Two-photon Rabi model with a Kerr term: can a converged truncation be trusted?

A doublet (σz = ±1, σ₊ = σ₋† = |↑⟩⟨↓|) couples to an untruncated oscillator a. In units of a's quantum,
H = a†a + 6σz + 0.001a†²a² + 0.51(a² + a†²)(σ₊ + σ₋).
Among the states that H connects to |1,↓⟩ (one quantum), the lowest level seems to settle when a few are kept. Is that plateau the sector's ground energy?

Bounds are rounded outwards (lower ones down, upper ones up). Gaps and percentages come from the printed numbers, and the percentage for the plateau is rounded up.

a²σ₊ annihilates |1,↓⟩, and a†²σ₊ and a†²σ₋ alternately generate |1,↓⟩, |3,↑⟩, |5,↓⟩, |7,↑⟩, |9,↓⟩, …. In this chain d(n) = ⟨n|H|n⟩ and β(n) = ⟨n−1|H|n⟩², counting sites from 0.
|4j+1,↓⟩: d(2j) = (4j+1) − 6 + 0.001(4j+1)(4j) = 0.016j² + 4.004j − 5, β(2j) = 0.2601(4j+1)(4j).
|4j+3,↑⟩: d(2j+1) = (4j+3) + 6 + 0.001(4j+3)(4j+2) = 0.016j² + 4.02j + 9.006, β(2j+1) = 0.2601(4j+3)(4j+2).
Thus d = −5, 9.006, −0.98, 13.042, 3.072, 17.11, 7.156, 21.21, … and β = 0, 1.5606, 5.202, 10.9242, 18.7272, 28.611, 40.5756, 54.621, ….

Cut after sites 1, 2, 3, 4, 6 and 8, the chain gives the upper bounds −5.1105510, −5.1212483, −5.1232647, −5.1236188, −5.1237168 and −5.1237227.

Further along, a flat wave of alternating sign has about this energy:
n | (d(n) + d(n+1))/2 | β(n+1) | β(n+2) | mean d minus both √β
2 | 6.031 | 10.9242 | 18.7272 | −1.60
4 | 10.091 | 28.611 | 40.5756 | −1.63
10 | 22.463 | 131.6106 | 156.06 | −1.50
20 | 43.723 | 469.7406 | 514.998 | −0.644
40 | 88.643 | 1770.2406 | 1857.114 | 3.47
100 | 242.603 | 10665.6606 | 10877.382 | 35.0
200 | 563.203 | 42137.7606 | 42557.562 | 152
400 | 1444.403 | 167505.9606 | 168341.922 | 625

For any weight q > 0, a link can lower the energy by at most qψ(n)² + (β/q)ψ(n−1)², by a completed square. So H ≥ diag R, with R(n) = d(n) − q(n) − β(n+1)/q(n+1) and q(0) = 0. The weights q(2j) = 0.6(4j+1) and q(2j+1) = 0.75(4j+3) give, for n ≥ 1,
R(2j) = 0.016j² + 4.004j − 5 − 0.6(4j+1) − 0.3468(4j+2) = 0.016j² + 0.2168j − 6.2936,
R(2j+1) = 0.016j² + 4.02j + 9.006 − 0.75(4j+3) − 0.4335(4j+4) = 0.016j² − 0.714j + 5.022.
So the lowest energy is E ≥ R(2) = −6.0608.

Now keep up to 10 sites exact. For the tail, q(2j) = 0.5(4j+1) and q(2j+1) = 0.6(4j+3) give, for n ≥ 1,
R(2j) = 0.016j² + 4.004j − 5 − 0.5(4j+1) − 0.4335(4j+2) = 0.016j² + 0.27j − 6.367,
R(2j+1) = 0.016j² + 4.02j + 9.006 − 0.6(4j+3) − 0.5202(4j+4) = 0.016j² − 0.4608j + 5.1252.
Beyond site 9, R(n) ≥ R(10) = −4.617 ≥ x = −5.12374, so there the pivots of H − x, eliminated inwards by p(n) = d(n) − x − β(n+1)/p(n+1), are at least q(n). From q(10) = 10.5, rounding down:
p(9): 30.46574 − 109.242/10.5 → 20.06174
p(8): 16.39574 − 88.9542/20.06174 → 11.96171
p(7): 26.33374 − 70.7472/11.96171 → 20.41926
p(6): 12.27974 − 54.621/20.41926 → 9.60476
p(5): 22.23374 − 40.5756/9.60476 → 18.0092
p(4): 8.19574 − 28.611/18.0092 → 6.60705
p(3): 18.16574 − 18.7272/6.60705 → 15.33131
p(2): 4.14374 − 10.9242/15.33131 → 3.43119
p(1): 14.12974 − 5.202/3.43119 → 12.61364
p(0): 0.12374 − 1.5606/12.61364 → 0.00001
All are positive, so E ≥ −5.12374. Each row below is a separate certificate, whose pivots keep more digits than the worked ones. With S = d(0) − E ≈ 0.124:
last site kept | lower (pivots) | upper (chain cut there) | gap/S | time
1 | −6.09 (tail) | −5.11 | 7.9 | 5 ms
2 | −5.77 (tail) | −5.12 | 5.2 | 3 ms
4 | −5.42 (tail) | −5.12 | 2.4 | 4 ms
5 | −5.42 (tail) | −5.12 | 2.4 | 3 ms
7 | −5.1237246 | −5.1237214 | 2.6e-5 | 5 ms
9 | −5.12372334 | −5.12372305 | 2.3e-6 | 4 ms
(tail): set by the least R further out.

So the plateau is the lowest level, to within 0.0006% of S. The last trial state peaks on site 0, |1,↓⟩, with ⟨a†a⟩ ≈ 1.04 and ⟨σz⟩ ≈ −0.980 (uncertified). The first bound is short by 756% of S.